Which orbitals need the T2′ condition

Example 1: nitrous oxide, in 6-31G

Nitrous oxide (N₂O, SMILES [N-]=[N+]=O, with its heavy atoms numbered from the left). Its nuclei are fixed at these points, in Å:
N1 0 0 1.172
N2 0 0 0.067
O 0 0 −1.084
We keep 16 electrons in 24 localized RHF/6-31G orbitals, and freeze 6 core electrons. Filled in Hartree–Fock: 1 = sp(N1), 2 = σ(N1–N2), 3 = πx(N1–N2), 4 = πy(N1–N2), 5 = σ(N2–O), 6 = s(O), 7 = px(O), 8 = py(O). Empty: 9 = σ*(N1–N2), 10 = πx*(N1–N2–O), 11 = πy*(N1–N2–O), 12 = σ*(N2–O). Outer (empty, and beyond the valence shells): 13–16 = s, px, py, pz on N1; 17–20 = s, px, py, pz on N2; 21–24 = s, px, py, pz on O.

H is the Hamiltonian in these orbitals, defined by its integrals rounded to doubles, and E₀ is its lowest singlet energy, in this finite basis and not the continuum. Energies are in millihartree, measured from the Hartree–Fock energy, rounded to −183.55147 hartree. Hartree–Fock means the solution that our iterations reach, which need not be the lowest. Bounds are proved, rounding errors included, and other numbers are only computed. The bounds are rounded outwards, and the windows between them come from the printed numbers, as do percentages. A solve can stop short of its optimum, usually by under 0.1 millihartree, so two solves of the same program can differ slightly.

A lower bound L comes from a semidefinite program that writes H − L as a sum of squares, plus terms that vanish at this electron number and spin. The P, Q and G conditions supply the squares O†O in which O is a sum of terms a_p a_q (P), of terms a†_p a†_q (Q), or of terms a†_p a_q and a constant (G). The T2′ condition supplies (C + u)†(C + u) + (C + v)(C + v)†, whose three-body parts cancel. Here C is a sum of cubic terms a†_p a_q a_r, and u and v are sums of single annihilators. We use the doublet part of T2′, in which C has spin ½ and is a sum of terms E_pq a_r, where E_pq = a†_p↑ a_q↑ + a†_p↓ a_q↓. The dual program minimizes the energy over one- and two-electron density matrices that give the vanishing terms a zero mean and no allowed square a negative one. No real state need have these relaxed density matrices. A square's mean is a quadratic form in its coefficients, so each condition says that this form's matrix has no negative eigenvalue. To write it, we normal-order the terms with respect to Hartree–Fock, and count distinct products of spin-orbital operators as orthonormal.

An upper bound comes from a trial state, for which we try two or more choices of orbitals and starting point, suggested by a rough solve with T2′, and keep the most promising. Apart from the bound, we compute the state's second-order perturbation correction, from a random sample of its terms if there are too many to sum.

A selected-CI trial state of about 500,000 determinants in localized orbitals gives E₀ ≤ −375.0, and second-order perturbation theory would lower its energy by 3.3. P, Q and G give E₀ ≥ −471.1, so the window between the bounds is 96.1 wide.

The whole T2′ matrix has rows for 24³ = 13824 index triples pqr. It gives E₀ ≥ −382.2, a window of 7.2. To see which orbitals it needs, we now allow only the triples with at least two indices in a set A, and let u and v range over all orbitals. Each round tries adding each group of orbitals to A, and also loosening the rule so that a triple needs one index fewer in A, and keeps the change that gains most per new triple. Where two tries are the same up to symmetry, we may solve just one. We stop once we have 94% of the whole matrix's gain or 70% of its triples, or when only one group is left. A group's change in occupation is the sum of |occupation − Hartree–Fock occupation| over its orbitals.
group | orbitals | change in occupation in the trial state | in the relaxed density matrices of P, Q and G
sp(N1) | 1 | 0.025 | 0.041
σ(N1–N2) | 2, 9 | 0.041 | 0.054
π(N1–N2) | 3, 4 | 0.128 | 0.163
σ(N2–O) | 5, 12 | 0.057 | 0.075
s(O) | 6 | 0.018 | 0.025
px(O) | 7 | 0.057 | 0.084
py(O) | 8 | 0.057 | 0.084
π(N1–N2–O) | 10, 11 | 0.203 | 0.248
outer(N1) | 13–16 | 0.025 | 0.043
outer(N2) | 17–20 | 0.017 | 0.035
outer(O) | 21–24 | 0.035 | 0.051

Before trying a change, we find the lowest and the fifth-lowest eigenvalue of the enlarged T2′ matrix at the present relaxed density matrices, in thousandths. A negative eigenvalue is a violation, and any above −0.05 is shown as 0. We also find the excess pair energy: how much lower the relaxed density matrices put the mean of H's double excitations ij → ab, from occupied to empty orbitals, than the trial state does. It counts the excitations whose four indices would contain an allowed triple for the first time. We leave it out where it is negligible for every change, and altogether if the relaxed one-electron density matrix, with either none or all of the triples, is far from the trial state's.

Round 1, with A empty.
change | new triples | lowest eigenvalue | fifth | excess pair energy
sp(N1) | 70 | 0 | 0 | 6.5
σ(N1–N2) | 272 | −1.6 | −0.7 | 15.1
π(N1–N2) | 272 | 0 | 0 | 14.3
σ(N2–O) | 272 | −1.5 | −0.2 | 17.0
s(O) | 70 | 0 | 0 | 5.2
px(O) | 70 | 0 | 0 | 4.0
py(O) | 70 | 0 | 0 | 4.0
π(N1–N2–O) | 272 | −5.8 | 0 | 25.4
outer(N1) | 1024 | −0.5 | 0 | 8.1
outer(N2) | 1024 | 0 | 0 | 6.9
outer(O) | 1024 | −1.1 | −0.2 | 13.2
Gains (here and below, from the unrounded bounds), largest first: outer(O) 0.16, σ(N1–N2) 0.12, σ(N2–O) 0.06, π(N1–N2–O) 0.06, outer(N1) 0.03, sp(N1) 0.00, π(N1–N2) 0.00, s(O) 0.00, px(O) 0.00, py(O) 0.00, outer(N2) 0.00.
We add σ(N1–N2), which allows 2³ + 3·2²·22 = 272 triples and gives E₀ ≥ −471.0, a window of 96.0.

Round 2, with A = {2, 9}.
change | new triples | lowest eigenvalue | fifth | excess pair energy
sp(N1) | 322 | −4.9 | −2.3 | 9.5
π(N1–N2) | 752 | −4.8 | −3.2 | 19.2
σ(N2–O) | 752 | −4.7 | −3.6 | 20.9
s(O) | 322 | −1.0 | −0.4 | 6.4
px(O) | 322 | −1.3 | −0.6 | 5.6
py(O) | 322 | −1.3 | −0.6 | 5.6
π(N1–N2–O) | 752 | −8.8 | −2.8 | 31.4
outer(N1) | 1888 | −4.5 | −2.3 | 10.9
outer(N2) | 1888 | −3.1 | −1.9 | 8.7
outer(O) | 1888 | −2.0 | −0.9 | 14.0
looser rule | 2904 | −12.4 | −7.1 | 13.8
Gains, largest first: looser rule 16.3, σ(N2–O) 3.2, π(N1–N2) 3.0, π(N1–N2–O) 2.9, outer(N1) 2.7, outer(N2) 1.6, sp(N1) 1.5, outer(O) 0.76, px(O) 0.17, py(O) 0.17, s(O) 0.14.
We loosen the rule to at least one index in A, which allows 24³ − 22³ = 3176 triples and gives E₀ ≥ −454.7, a window of 79.7.

Round 3, with A = {2, 9}.
change | new triples | lowest eigenvalue | fifth | excess pair energy
sp(N1) | 1387 | −15.4 | −5.4 | 10.6
π(N1–N2) | 2648 | −13.1 | −9.3 | 27.2
σ(N2–O) | 2648 | −13.9 | −6.8 | 24.9
s(O) | 1387 | −6.3 | −3.8 | 14.0
px(O) | 1387 | −5.8 | −4.0 | 18.4
py(O) | 1387 | −5.9 | −4.1 | 18.4
π(N1–N2–O) | 2648 | −18.0 | −10.7 | 33.9
outer(N1) | 4816 | −5.0 | −3.1 | 8.2
outer(N2) | 4816 | −3.5 | −2.4 | 11.1
outer(O) | 4816 | −6.8 | −4.6 | 18.4
Gains, largest first: σ(N2–O) 22.4, π(N1–N2–O) 21.9, π(N1–N2) 18.8, outer(O) 14.5, outer(N1) 11.6, sp(N1) 11.1, outer(N2) 10.7, s(O) 6.7, px(O) 6.1, py(O) 6.1.
We add σ(N2–O), which allows 24³ − 20³ = 5824 triples and gives E₀ ≥ −432.3, a window of 57.3.

Round 4, with A = {2, 5, 9, 12}.
change | new triples | lowest eigenvalue | fifth | excess pair energy
sp(N1) | 1141 | −12.8 | −4.1 | 8.5
π(N1–N2) | 2168 | −11.0 | −6.8 | 19.0
s(O) | 1141 | −6.6 | −2.6 | 7.8
px(O) | 1141 | −4.3 | −2.2 | 11.6
py(O) | 1141 | −4.3 | −2.1 | 11.6
π(N1–N2–O) | 2168 | −14.1 | −7.4 | 23.0
outer(N1) | 3904 | −4.2 | −2.5 | 7.3
outer(N2) | 3904 | −2.4 | −1.6 | 6.1
outer(O) | 3904 | −5.6 | −3.4 | 10.5
Gains, largest first: π(N1–N2–O) 19.8, π(N1–N2) 17.6, outer(O) 12.8, sp(N1) 10.6, outer(N1) 10.1, outer(N2) 10.0, s(O) 8.4, px(O) 6.8, py(O) 6.8.
We add sp(N1), which allows 24³ − 19³ = 6965 triples and gives E₀ ≥ −421.8, a window of 46.8.

Round 5, with A = {1, 2, 5, 9, 12}.
change | new triples | lowest eigenvalue | fifth | excess pair energy
π(N1–N2) | 1946 | −10.6 | −4.9 | 16.1
s(O) | 1027 | −6.1 | −2.3 | 7.5
px(O) | 1027 | −3.7 | −1.7 | 10.6
py(O) | 1027 | −3.7 | −1.7 | 10.6
π(N1–N2–O) | 1946 | −11.0 | −5.0 | 18.3
outer(N1) | 3484 | −2.1 | −1.6 | 2.6
outer(N2) | 3484 | −2.1 | −1.4 | 4.9
outer(O) | 3484 | −5.4 | −2.9 | 10.2
Gains, largest first: π(N1–N2–O) 16.2, π(N1–N2) 16.1, outer(O) 12.2, outer(N2) 8.4, s(O) 8.1, outer(N1) 6.8, px(O) 6.0, py(O) 6.0.
We add π(N1–N2–O), which allows 24³ − 17³ = 8911 triples and gives E₀ ≥ −405.6, a window of 30.6.

Round 6, with A = {1, 2, 5, 9–12}.
change | new triples | lowest eigenvalue | fifth | excess pair energy
π(N1–N2) | 1538 | −3.6 | −1.9 | 6.1
s(O) | 817 | −3.4 | −1.3 | 4.7
px(O) | 817 | −2.8 | −1.4 | 4.9
py(O) | 817 | −2.8 | −1.4 | 4.9
outer(N1) | 2716 | −1.8 | −1.2 | 2.9
outer(N2) | 2716 | −2.4 | −1.6 | 4.5
outer(O) | 2716 | −4.1 | −2.8 | 8.6
Gains, largest first: outer(O) 12.5, π(N1–N2) 11.0, outer(N2) 8.1, px(O) 5.9, s(O) 5.9, py(O) 5.9, outer(N1) 5.6.
We add px(O), which allows 24³ − 16³ = 9728 triples and gives E₀ ≥ −399.7, a window of 24.7.

So 70% of the triples gain 71.4 of the possible 88.9, or 80%.

Example 2: hydrazine with its H3–N1–N2–H5 dihedral at 60°, in 6-31G*

The definitions and methods carry over from above, with every symbol now referring to this example.

Hydrazine (H₄N₂, SMILES NN, with its heavy atoms numbered from the left), turned about its N1–N2 bond so that the dihedral H3–N1–N2–H5 is 60° (from 81°). Its nuclei are fixed at these points, in Å:
N1 0.008 −0.713 −0.091
N2 −0.008 0.713 −0.091
H3 −0.455 −1.118 0.725
H4 0.979 −1.012 −0.087
H5 −0.979 1.012 −0.087
H6 0.455 1.118 0.725
We keep 14 electrons in 34 localized RHF/6-31G* orbitals, and freeze 4 core electrons. Filled in Hartree–Fock: 1 = sp(N1), 2 = σ(N1–N2), 3 = σ(N1–H3), 4 = σ(N1–H4), 5 = sp(N2), 6 = σ(N2–H5), 7 = σ(N2–H6). Empty: 8 = σ*(N1–N2), 9 = σ*(N1–H3), 10 = σ*(N1–H4), 11 = σ*(N2–H5), 12 = σ*(N2–H6). Outer (empty, and beyond the valence shells): 13–21 = s, px, py, pz, dxy, dyz, dz², dxz, dx²−y² on N1; 22–30 = s, px, py, pz, dxy, dyz, dz², dxz, dx²−y² on N2; 31 = s on H3; 32 = s on H4; 33 = s on H5; 34 = s on H6.

Energies are in millihartree, measured from the Hartree–Fock energy, rounded to −111.16325 hartree.

A selected-CI trial state of about 1 million determinants in localized orbitals gives E₀ ≤ −350.1, and second-order perturbation theory would lower its energy by 7.1. P, Q and G give E₀ ≥ −458.0, so the window between the bounds is 107.9 wide.

The whole T2′ matrix has rows for 34³ = 39304 index triples pqr. It gives E₀ ≥ −360.4, a window of 10.3. To see which orbitals it needs, we now allow only the triples with all three indices in a set A, and let u and v range over all orbitals.
group | orbitals | change in occupation in the trial state | in the relaxed density matrices of P, Q and G
sp(N1) | 1 | 0.032 | 0.072
σ(N1–N2) | 2, 8 | 0.082 | 0.113
σ(N1–H3) | 3, 9 | 0.057 | 0.084
σ(N1–H4) | 4, 10 | 0.055 | 0.079
sp(N2) | 5 | 0.032 | 0.072
σ(N2–H5) | 6, 11 | 0.055 | 0.079
σ(N2–H6) | 7, 12 | 0.057 | 0.084
outer(N1) | 13–21 | 0.044 | 0.066
outer(N2) | 22–30 | 0.044 | 0.066
outer(H) | 31–34 | 0.008 | 0.016

We start with σ(N1–N2) and σ(N2–H6), where the trial state changes the occupations most. That allows 4³ = 64 triples and gives E₀ ≥ −458.0, a window of 107.9.

Round 1, with A = {2, 7, 8, 12}.
change | new triples | lowest eigenvalue | fifth | excess pair energy
sp(N1) | 61 | −1.5 | −0.1 | 3.1
σ(N1–H3) | 152 | −2.0 | −0.3 | 7.9
σ(N1–H4) | 152 | −2.4 | −0.4 | 7.6
sp(N2) | 61 | −1.4 | 0 | 7.5
σ(N2–H5) | 152 | −3.2 | −2.2 | 13.3
outer(N1) | 2133 | −1.5 | −0.2 | 11.1
outer(N2) | 2133 | −3.6 | −1.5 | 19.1
outer(H) | 448 | −0.6 | 0 | 1.3
looser rule | 1440 | −5.2 | −3.7 | 28.9
Gains (here and below, from the unrounded bounds), largest first: looser rule 1.8, outer(N2) 1.3, σ(N2–H5) 0.38, outer(N1) 0.09, σ(N1–H4) 0.08, σ(N1–H3) 0.06, sp(N2) 0.06, sp(N1) 0.05, outer(H) 0.01.
We add σ(N2–H5), which allows 6³ = 216 triples and gives E₀ ≥ −457.6, a window of 107.5.

Round 2, with A = {2, 6–8, 11, 12}.
change | new triples | lowest eigenvalue | fifth | excess pair energy
sp(N1) | 127 | −2.1 | −1.1 | 3.4
σ(N1–H3) | 296 | −2.4 | −0.8 | 8.3
σ(N1–H4) | 296 | −3.0 | −1.2 | 8.1
sp(N2) | 127 | −5.2 | −2.8 | 6.4
outer(N1) | 3159 | −2.1 | −1.2 | 11.9
outer(N2) | 3159 | −7.3 | −3.7 | 23.7
outer(H) | 784 | −1.1 | −0.5 | 2.3
looser rule | 3024 | −9.5 | −6.6 | 31.2
Gains, largest first: looser rule 10.7, outer(N2) 8.2, sp(N2) 1.3, outer(N1) 0.65, outer(H) 0.26, σ(N1–H4) 0.25, sp(N1) 0.23, σ(N1–H3) 0.21.
We add sp(N2), which allows 7³ = 343 triples and gives E₀ ≥ −456.2, a window of 106.1.

Round 3, with A = {2, 5–8, 11, 12}.
change | new triples | lowest eigenvalue | fifth | excess pair energy
sp(N1) | 169 | −2.8 | −1.6 | 3.4
σ(N1–H3) | 386 | −3.4 | −1.6 | 8.4
σ(N1–H4) | 386 | −3.4 | −1.5 | 8.3
outer(N1) | 3753 | −3.0 | −1.8 | 12.4
outer(N2) | 3753 | −10.7 | −5.3 | 26.7
outer(H) | 988 | −1.4 | −0.8 | 2.6
looser rule | 3969 | −10.0 | −8.0 | 36.2
Gains, largest first: looser rule 27.6, outer(N2) 18.3, outer(N1) 1.5, outer(H) 0.80, sp(N1) 0.51, σ(N1–H4) 0.50, σ(N1–H3) 0.47.
We loosen the rule to at least two indices in A, which allows 7³ + 3·7²·27 = 4312 triples and gives E₀ ≥ −428.6, a window of 78.5.

Round 4, with A = {2, 5–8, 11, 12}.
change | new triples | lowest eigenvalue | fifth | excess pair energy
sp(N1) | 1192 | −4.8 | −2.9 | 14.5
σ(N1–H3) | 2492 | −7.2 | −4.9 | 18.5
σ(N1–H4) | 2492 | −7.3 | −4.9 | 18.4
outer(N1) | 13608 | −8.9 | −4.9 | 25.5
outer(N2) | 13608 | −4.7 | −3.0 | 7.2
outer(H) | 5368 | −2.0 | −1.2 | 1.9
looser rule | 15309 | −13.3 | −9.1 | 18.7
Gains, largest first: looser rule 31.5, outer(N1) 19.3, outer(N2) 13.2, σ(N1–H3) 8.6, σ(N1–H4) 8.5, sp(N1) 6.9, outer(H) 3.7.
We add sp(N1), which allows 8³ + 3·8²·26 = 5504 triples and gives E₀ ≥ −421.7, a window of 71.6.

Round 5, with A = {1, 2, 5–8, 11, 12}.
change | new triples | lowest eigenvalue | fifth | excess pair energy
σ(N1–H3) | 2696 | −8.7 | −5.5 | 17.2
σ(N1–H4) | 2696 | −8.6 | −5.4 | 17.2
outer(N1) | 14148 | −9.6 | −4.3 | 19.8
outer(N2) | 14148 | −4.4 | −3.0 | 5.3
outer(H) | 5728 | −1.8 | −1.4 | 1.7
looser rule | 16224 | −12.9 | −8.2 | 16.0
Gains, largest first: looser rule 36.1, outer(N1) 23.1, σ(N1–H3) 15.1, σ(N1–H4) 14.9, outer(N2) 12.7, outer(H) 4.0.
We add σ(N1–H3), which allows 10³ + 3·10²·24 = 8200 triples and gives E₀ ≥ −406.6, a window of 56.5.

Round 6, with A = {1–3, 5–9, 11, 12}.
change | new triples | lowest eigenvalue | fifth | excess pair energy
σ(N1–H4) | 3032 | −8.1 | −4.4 | 18.1
outer(N1) | 14904 | −7.8 | −3.3 | 13.0
outer(N2) | 14904 | −3.6 | −2.5 | 3.1
outer(H) | 6304 | −1.6 | −1.1 | 1.1
looser rule | 17280 | −8.9 | −4.8 | 11.8
Gains, largest first: looser rule 36.1, σ(N1–H4) 28.3, outer(N1) 24.6, outer(N2) 12.4, outer(H) 4.8.
We add σ(N1–H4), which allows 12³ + 3·12²·22 = 11232 triples and gives E₀ ≥ −378.4, a window of 28.3.

Round 7, with A = {1–12}.
change | new triples | lowest eigenvalue | fifth
outer(N1) | 15228 | −2.7 | −1.4
outer(N2) | 15228 | −2.7 | −1.4
outer(H) | 6688 | −1.2 | −0.5
looser rule | 17424 | −3.7 | −2.6
Gains, largest first: looser rule 17.3, outer(N1) 9.9, outer(N2) 9.9, outer(H) 4.3.
We loosen the rule to at least one index in A, which allows 34³ − 22³ = 28656 triples and gives E₀ ≥ −361.1, a window of 11.0.

So 73% of the triples gain 96.9 of the possible 97.6, or 99%.

Example 3: [H₂B···H···CH₂OH]⁺ with H1 1.86 Å from B and 1.14 Å from C (singlet), in 6-31G

The definitions and methods carry over from above, with every symbol now referring to this example.

The reacting complex [H₂B···H···CH₂OH]⁺, with H1 1.86 Å from B and 1.14 Å from C, in a straight line. Its nuclei are fixed at these points, in Å:
H1 −0.008 −0.349 −0.498
B 0.005 0.047 −2.315
H3 −0.083 −0.81 −3.098
H4 0.102 1.152 −2.669
C −0.016 −0.592 0.616
O 0.099 0.568 1.402
H7 0.848 −1.211 0.849
H8 −0.928 −1.152 0.852
H9 −0.651 1.144 1.224
We keep 18 electrons in 36 localized RHF/6-31G orbitals, and freeze 6 core electrons. Filled in Hartree–Fock: 1 = σ(H1–C), 2 = σ(B–H3), 3 = σ(B–H4), 4 = σ(C–O), 5 = σ(C–H7), 6 = σ(C–H8), 7 = sp(O), 8 = p(O), 9 = σ(O–H9). Empty: 10 = σ*(H1–C), 11 = p(B), 12 = sp(B), 13 = σ*(B–H3), 14 = σ*(B–H4), 15 = σ*(C–O), 16 = σ*(C–H7), 17 = σ*(C–H8), 18 = σ*(O–H9). Outer (empty, and beyond the valence shells): 19 = s on H1; 20–23 = s, px, py, pz on B; 24 = s on H3; 25 = s on H4; 26–29 = s, px, py, pz on C; 30–33 = s, px, py, pz on O; 34 = s on H7; 35 = s on H8; 36 = s on H9.

Energies are in millihartree, measured from the Hartree–Fock energy, rounded to −140.42138 hartree.

A selected-CI trial state of about 1.9 million determinants in localized orbitals gives E₀ ≤ −302.9, and second-order perturbation theory would lower its energy by 4.3. P, Q and G give E₀ ≥ −395.9, so the window between the bounds is 93.0 wide.

The whole T2′ matrix has rows for 36³ = 46656 index triples pqr. It gives E₀ ≥ −311.1, a window of 8.2. To see which orbitals it needs, we now allow only the triples with at least two indices in a set A, and let u and v range over all orbitals.
group | orbitals | change in occupation in the trial state | in the relaxed density matrices of P, Q and G
C–H bonds | 1, 5, 6, 10, 16, 17 | 0.179 | 0.285
B–H bonds | 2, 3, 13, 14 | 0.101 | 0.154
σ(C–O) | 4, 15 | 0.073 | 0.100
filled(O) | 7, 8 | 0.073 | 0.209
σ(O–H9) | 9, 18 | 0.051 | 0.071
empty(B) | 11, 12 | 0.065 | 0.189
outer(H) | 19, 24, 25, 34–36 | 0.013 | 0.019
outer(B) | 20–23 | 0.008 | 0.013
outer(C) | 26–29 | 0.013 | 0.023
outer(O) | 30–33 | 0.034 | 0.046

Round 1, with A empty.
change | new triples | lowest eigenvalue | fifth | excess pair energy
C–H bonds | 3456 | −18.5 | −11.9 | 34.6
B–H bonds | 1600 | −11.0 | −8.2 | 12.5
σ(C–O) | 416 | −2.6 | −1.4 | 13.7
filled(O) | 416 | 0 | 0 | 10.7
σ(O–H9) | 416 | −4.8 | −1.1 | 8.3
empty(B) | 416 | −2.7 | −0.4 | 6.2
outer(H) | 3456 | 0 | 0 | 2.1
outer(B) | 1600 | 0 | 0 | 1.2
outer(C) | 1600 | 0 | 0 | 3.2
outer(O) | 1600 | −1.3 | −0.2 | 8.8
Gains (here and below, from the unrounded bounds), largest first: C–H bonds 11.8, B–H bonds 4.6, σ(O–H9) 0.39, σ(C–O) 0.17, empty(B) 0.05, outer(O) 0.04, filled(O) 0.00, outer(H) 0.00, outer(B) 0.00, outer(C) 0.00.
We add C–H bonds, which allows 6³ + 3·6²·30 = 3456 triples and gives E₀ ≥ −384.0, a window of 81.1.

Round 2, with A = {1, 5, 6, 10, 16, 17}.
change | new triples | lowest eigenvalue | fifth | excess pair energy
B–H bonds | 5344 | −14.4 | −10.1 | 13.9
σ(C–O) | 2432 | −9.9 | −6.6 | 13.6
filled(O) | 2432 | −8.3 | −5.5 | 15.6
σ(O–H9) | 2432 | −7.0 | −5.1 | 10.1
empty(B) | 2432 | −9.8 | −3.9 | 7.7
outer(H) | 8640 | −1.9 | −1.2 | 1.9
outer(B) | 5344 | −1.6 | −0.6 | 1.8
outer(C) | 5344 | −2.6 | −2.0 | 3.7
outer(O) | 5344 | −4.1 | −2.8 | 10.1
looser rule | 16200 | −21.4 | −11.5 | 12.5
Gains, largest first: looser rule 25.2, σ(C–O) 12.5, B–H bonds 9.8, filled(O) 8.0, outer(C) 4.9, σ(O–H9) 4.7, empty(B) 4.7, outer(O) 4.1, outer(H) 2.7, outer(B) 0.81.
We add σ(C–O), which allows 8³ + 3·8²·28 = 5888 triples and gives E₀ ≥ −371.6, a window of 68.7.

Round 3, with A = {1, 4–6, 10, 15–17}.
change | new triples | lowest eigenvalue | fifth | excess pair energy
B–H bonds | 6208 | −15.3 | −10.8 | 13.8
filled(O) | 2912 | −7.8 | −5.2 | 14.7
σ(O–H9) | 2912 | −7.7 | −5.5 | 11.5
empty(B) | 2912 | −10.2 | −3.6 | 7.0
outer(H) | 9792 | −2.2 | −1.2 | 2.0
outer(B) | 6208 | −1.7 | −0.8 | 1.8
outer(C) | 6208 | −2.5 | −2.1 | 2.8
outer(O) | 6208 | −6.0 | −3.0 | 10.7
looser rule | 18816 | −18.7 | −10.0 | 12.0
Gains, largest first: looser rule 27.6, filled(O) 14.3, B–H bonds 10.5, σ(O–H9) 9.6, outer(O) 9.4, empty(B) 5.7, outer(C) 5.7, outer(H) 3.7, outer(B) 1.1.
We add filled(O), which allows 10³ + 3·10²·26 = 8800 triples and gives E₀ ≥ −357.3, a window of 54.4.

Round 4, with A = {1, 4–8, 10, 15–17}.
change | new triples | lowest eigenvalue | fifth | excess pair energy
B–H bonds | 6880 | −15.6 | −11.2 | 13.6
σ(O–H9) | 3296 | −8.2 | −5.4 | 9.3
empty(B) | 3296 | −9.3 | −4.2 | 5.6
outer(H) | 10656 | −1.8 | −1.2 | 1.7
outer(B) | 6880 | −1.6 | −0.8 | 1.8
outer(C) | 6880 | −2.0 | −1.6 | 1.4
outer(O) | 6880 | −4.7 | −2.2 | 4.7
looser rule | 20280 | −16.8 | −7.0 | 8.1
Gains, largest first: looser rule 27.0, σ(O–H9) 17.2, B–H bonds 11.6, outer(O) 9.3, empty(B) 4.8, outer(C) 4.8, outer(H) 3.9, outer(B) 1.2.
We add σ(O–H9), which allows 12³ + 3·12²·24 = 12096 triples and gives E₀ ≥ −340.1, a window of 37.2.

Round 5, with A = {1, 4–10, 15–18}.
change | new triples | lowest eigenvalue | fifth | excess pair energy
B–H bonds | 7360 | −14.9 | −11.1 | 13.4
empty(B) | 3584 | −8.8 | −4.2 | 5.3
outer(H) | 11232 | −1.6 | −0.9 | 0.8
outer(B) | 7360 | −1.6 | −0.8 | 1.8
outer(C) | 7360 | −1.5 | −1.0 | 0.5
outer(O) | 7360 | −2.5 | −1.4 | 0.1
looser rule | 20736 | −15.7 | −6.3 | 2.9
Gains, largest first: looser rule 15.8, B–H bonds 11.6, outer(O) 5.3, empty(B) 4.6, outer(C) 3.9, outer(H) 3.4, outer(B) 1.2.
We add B–H bonds, which allows 16³ + 3·16²·20 = 19456 triples and gives E₀ ≥ −328.5, a window of 25.6.

Round 6, with A = {1–10, 13–18}.
change | new triples | lowest eigenvalue | fifth
empty(B) | 3872 | −6.3 | −2.0
outer(H) | 11520 | −2.1 | −0.9
outer(B) | 7744 | −2.6 | −0.9
outer(C) | 7744 | −1.3 | −0.8
outer(O) | 7744 | −2.5 | −1.2
looser rule | 19200 | −7.5 | −3.2
Gains, largest first: looser rule 16.3, empty(B) 6.1, outer(O) 5.3, outer(H) 4.8, outer(C) 3.8, outer(B) 2.9.
We add empty(B), which allows 18³ + 3·18²·18 = 23328 triples and gives E₀ ≥ −322.3, a window of 19.4.

Round 7, with A = {1–18}.
change | new triples | lowest eigenvalue | fifth
outer(H) | 11232 | −1.5 | −0.9
outer(B) | 7648 | −1.6 | −0.5
outer(C) | 7648 | −1.2 | −0.7
outer(O) | 7648 | −2.0 | −1.0
looser rule | 17496 | −2.3 | −1.7
Gains, largest first: looser rule 11.0, outer(H) 4.6, outer(O) 4.6, outer(C) 3.4, outer(B) 2.8.
We loosen the rule to at least one index in A, which allows 36³ − 18³ = 40824 triples and gives E₀ ≥ −311.3, a window of 8.4.

So 88% of the triples gain 84.6 of the possible 84.8, or 100%.

Example 4: TiH₄ (singlet), in 6-31G

The definitions and methods carry over from above, with every symbol now referring to this example.

TiH₄, tetrahedral at the metal. Its nuclei are fixed at these points, in Å:
Ti 0 0 0
H2 0.999 0.999 −0.999
H3 −0.999 −0.999 −0.999
H4 0.999 −0.999 0.999
H5 −0.999 0.999 0.999
We keep 8 electrons in 26 localized RHF/6-31G orbitals, and freeze 18 core electrons. Filled in Hartree–Fock: 1 = σ(Ti–H2), 2 = σ(Ti–H3), 3 = σ(Ti–H4), 4 = σ(Ti–H5). Empty: 5 = dz²(Ti), 6 = dx²−y²(Ti), 7 = σ*(Ti–H2), 8 = σ*(Ti–H3), 9 = σ*(Ti–H4), 10 = σ*(Ti–H5). Outer (empty, and beyond the valence shells): 11–22 = s, px, py, pz, px′, py′, pz′, dxy, dyz, dz², dxz, dx²−y² on Ti; 23 = s on H2; 24 = s on H3; 25 = s on H4; 26 = s on H5.

Energies are in millihartree, measured from the Hartree–Fock energy, rounded to −850.50232 hartree.

A selected-CI trial state of about 500,000 determinants in natural orbitals gives E₀ ≤ −147.1, and second-order perturbation theory would lower its energy by 0.50. P, Q and G give E₀ ≥ −165.8, so the window between the bounds is 18.7 wide.

The whole T2′ matrix has rows for 26³ = 17576 index triples pqr. It gives E₀ ≥ −149.1, a window of 2.0. To see which orbitals it needs, we now allow only the triples with at least two indices in a set A, and let u and v range over all orbitals. Each round tries adding each group of orbitals to A, and keeps the change that gains most. Where two tries are the same up to symmetry, we may solve just one.
group | orbitals | change in occupation in the trial state | in the relaxed density matrices of P, Q and G
Ti–H bonds | 1–4, 7–10 | 0.566 | 0.749
dz²(Ti) | 5 | 0.003 | 0.012
dx²−y²(Ti) | 6 | 0.003 | 0.012
outer s(Ti) | 11 | 0.004 | 0.005
outer p(Ti) | 12–17 | 0.029 | 0.049
outer d(Ti) | 18–22 | 0.008 | 0.012
outer(H2) | 23 | 0.004 | 0.004
outer(H3) | 24 | 0.004 | 0.004
outer(H4) | 25 | 0.004 | 0.004
outer(H5) | 26 | 0.004 | 0.004

Round 1, with A empty.
change | new triples | lowest eigenvalue | fifth | excess pair energy
Ti–H bonds | 3968 | −21.8 | −16.9 | 16.7
dz²(Ti) | 76 | 0 | 0 | 0.2
dx²−y²(Ti) | 76 | 0 | 0 | 0.2
outer s(Ti) | 76 | 0 | 0 | 0.0
outer p(Ti) | 2376 | 0 | 0 | 1.1
outer d(Ti) | 1700 | 0 | 0 | 1.3
outer(H2) | 76 | 0 | 0 | 0.2
outer(H3) | 76 | 0 | 0 | 0.2
outer(H4) | 76 | 0 | 0 | 0.2
outer(H5) | 76 | 0 | 0 | 0.2
Gains (here and below, from the unrounded bounds), largest first: Ti–H bonds 11.8, dz²(Ti) 0.00, dx²−y²(Ti) 0.00, outer s(Ti) 0.00, outer p(Ti) 0.00, outer d(Ti) 0.00, outer(H2) 0.00, outer(H3) 0.00, outer(H4) 0.00, outer(H5) 0.00.
We add Ti–H bonds, which allows 8³ + 3·8²·18 = 3968 triples and gives E₀ ≥ −154.0, a window of 6.9.

Round 2, with A = {1–4, 7–10}.
change | new triples | lowest eigenvalue | fifth
dz²(Ti) | 892 | −1.3 | −0.8
dx²−y²(Ti) | 892 | −1.3 | −0.8
outer s(Ti) | 892 | −0.5 | −0.3
outer p(Ti) | 5832 | −2.8 | −1.5
outer d(Ti) | 4820 | −1.1 | −0.7
outer(H2) | 892 | −0.7 | −0.2
outer(H3) | 892 | −0.7 | −0.2
outer(H4) | 892 | −0.7 | −0.2
outer(H5) | 892 | −0.7 | −0.2
Gains, largest first: outer p(Ti) 2.4, outer d(Ti) 1.5, dx²−y²(Ti) 0.82, dz²(Ti) 0.81, outer s(Ti) 0.38, outer(H2) 0.28, outer(H3) 0.28, outer(H4) 0.28, outer(H5) 0.28.
We add outer p(Ti), which allows 14³ + 3·14²·12 = 9800 triples and gives E₀ ≥ −151.6, a window of 4.5.

Round 3, with A = {1–4, 7–10, 12–17}.
change | new triples | lowest eigenvalue | fifth
dz²(Ti) | 1000 | −0.6 | −0.4
dx²−y²(Ti) | 1000 | −0.5 | −0.4
outer s(Ti) | 1000 | −0.4 | −0.3
outer d(Ti) | 4640 | −0.3 | −0.3
outer(H2) | 1000 | −0.4 | −0.1
outer(H3) | 1000 | −0.4 | −0.1
outer(H4) | 1000 | −0.4 | −0.1
outer(H5) | 1000 | −0.4 | −0.1
Gains, largest first: outer d(Ti) 0.78, dz²(Ti) 0.51, dx²−y²(Ti) 0.51, outer s(Ti) 0.35, outer(H2) 0.21, outer(H3) 0.21, outer(H4) 0.21, outer(H5) 0.21.
We add outer d(Ti), which allows 19³ + 3·19²·7 = 14440 triples and gives E₀ ≥ −150.8, a window of 3.7.

So 82% of the triples gain 15.0 of the possible 16.7, or 90%.